Bounds on the charge gap of an acyclic C₁₄H₁₆ non-Kekulé diradical in the Hubbard model

The molecule is C₁₄H₁₆, with the SMILES [CH2]C(=C)C=C([CH2])C(=C)C(=C)C(=C)C=C. Its 14 carbons, numbered in that order, have one π orbital each, and the 13 bonds are 1–2–3, 4–5–6, 7–8, 9–10, 11–12, 13–14, 2–4, 5–7, 7–9, 9–11 and 11–13. The Hamiltonian is H = −t Σ hᵢⱼ + U Σ nᵢ↑nᵢ↓, where hᵢⱼ = Σσ (c†ᵢσ cⱼσ + h.c.) hops along a bond. Here t = 1 and U = 4, so energies are in units of t.

E(N) is the lowest energy of this finite lattice model with N π electrons and any spin. We bound Δ = E(15) + E(13) − 2E(14), the model's ionization energy less its electron affinity.

Bounds are rounded outwards (lower ones down, upper ones up). Differences and percentages come from the printed numbers.

The Hückel levels are ±2.2628, ±1.9142, ±1.5515, ±1.0716, ±0.6646, ±0.4672 and 0 (twice), so 14 free electrons leave an open shell, with two in the two orbitals at 0. The graph is bipartite, so particle–hole symmetry gives E(15) = E(13) + 4.

energy | N = 13 | N = 14 | N = 15 | second difference
free electrons | −15.8638 | −15.8638 | −15.8638 | 0.0000
least interaction energy | 0 | 0 | 4 | 4
best determinant found (upper bounds) | −6.811 | −5.982 | −2.815 | 2.338
matrix-product state (upper bounds) | −8.346 | −7.287 | −4.346 | 1.882

To prove Δ > 0, lower bounds on E(13) and E(15) must add up to more than 2×(−7.287) = −14.574. For each N we minimize ⟨H⟩ over moments for which ⟨A†B⟩ is a positive semidefinite matrix and ⟨A†(Σnᵢ − N)⟩ = 0, averaging over the symmetry (1↔3), and verify the dual solution in interval arithmetic. For N = 13 and 15 every multiplet has a member with total Sᶻ = ½, so that is fixed too. Rung 0 draws A and B from 1, cᵢσ, nᵢ, nᵢ↑nᵢ↓, cᵢ↑cᵢ↓ and the spins Sᵢ, and each later rung adds a family, all together with adjoints, spin-rotated images and i ↔ j.

rung | added | most moments | seconds | E(13) ≥ | E(14) ≥ | E(15) ≥ | Δ ≥ | Δ ≤
0 | – | 1063 | 2.9 | −15.864 | −15.864 | −11.864 | −13.154 | 19.036
1 | nᵢ↓cᵢ↑ on the 14 atoms | 1535 | 4.3 | −9.887 | −8.500 | −5.887 | −1.200 | 4.308
2 | Sᶻᵢcⱼ↑ + S⁻ᵢcⱼ↓ on the 13 bonds | 3149 | 28 | −9.132 | −7.772 | −5.132 | 0.310 | 2.852

Rung 2 is the first to prove Δ > 0. By the last, 14 electrons are favoured over both 13 and 15 for every chemical potential between −7.287 + 9.132 = 1.845 and −5.132 + 7.287 = 2.155. The last brackets on the three energies are 0.786, 0.485 and 0.786 wide, which makes that on Δ 2.542 wide, or 135% of the trial states' |Δ|.

Rung 1 gives these bounds when it is told less about the sector.

rung 1 with | E(13) ≥ | E(14) ≥ | E(15) ≥ | Δ ≥ | Δ ≤
no condition on Sᶻ | −9.917 | −8.500 | −5.917 | −1.260 | 4.308
only ⟨Σnᵢ⟩ = N | −9.917 | −8.500 | −5.917 | −1.260 | 4.308

These are some of the last rung's uncertified moments, with the symmetry-averaged trial states' in brackets.

moment | N = 13 | N = 14 | N = 15
⟨n₁⟩ | 0.947 (0.924) | 1.000 (1.000) | 1.052 (1.076)
⟨n₂⟩ | 0.901 (0.878) | 1.000 (1.000) | 1.099 (1.122)
⟨n₄⟩ | 0.899 (0.732) | 1.000 (1.000) | 1.101 (1.268)
⟨n₅⟩ | 0.896 (0.826) | 1.000 (1.000) | 1.104 (1.174)
⟨n₆⟩ | 0.935 (0.835) | 1.000 (1.000) | 1.065 (1.165)
⟨n₇⟩ | 0.920 (0.953) | 1.000 (1.000) | 1.080 (1.047)
⟨n₈⟩ | 0.939 (0.955) | 1.000 (1.000) | 1.061 (1.045)
Σ⟨nᵢ↑nᵢ↓⟩ | 0.894 (1.045) | 1.162 (1.236) | 1.894 (2.045)

For other values of U rung 2 gives:

U | E(13) | E(14) | E(15) | Δ ≥ | trial Δ | Δ ≤
1 | [−13.327, −13.212] | [−13.019, −12.920] | [−12.327, −12.212] | 0.186 | 0.416 | 0.614
2 | [−11.504, −11.137] | [−10.798, −10.553] | [−9.504, −9.137] | 0.098 | 0.832 | 1.322
8 | [−6.802, −5.721] | [−4.719, −4.191] | [1.198, 2.278] | 2.778 | 4.939 | 5.995
16 | [−5.125, −4.062] | [−2.528, −2.186] | [10.875, 11.938] | 10.122 | 12.248 | 12.932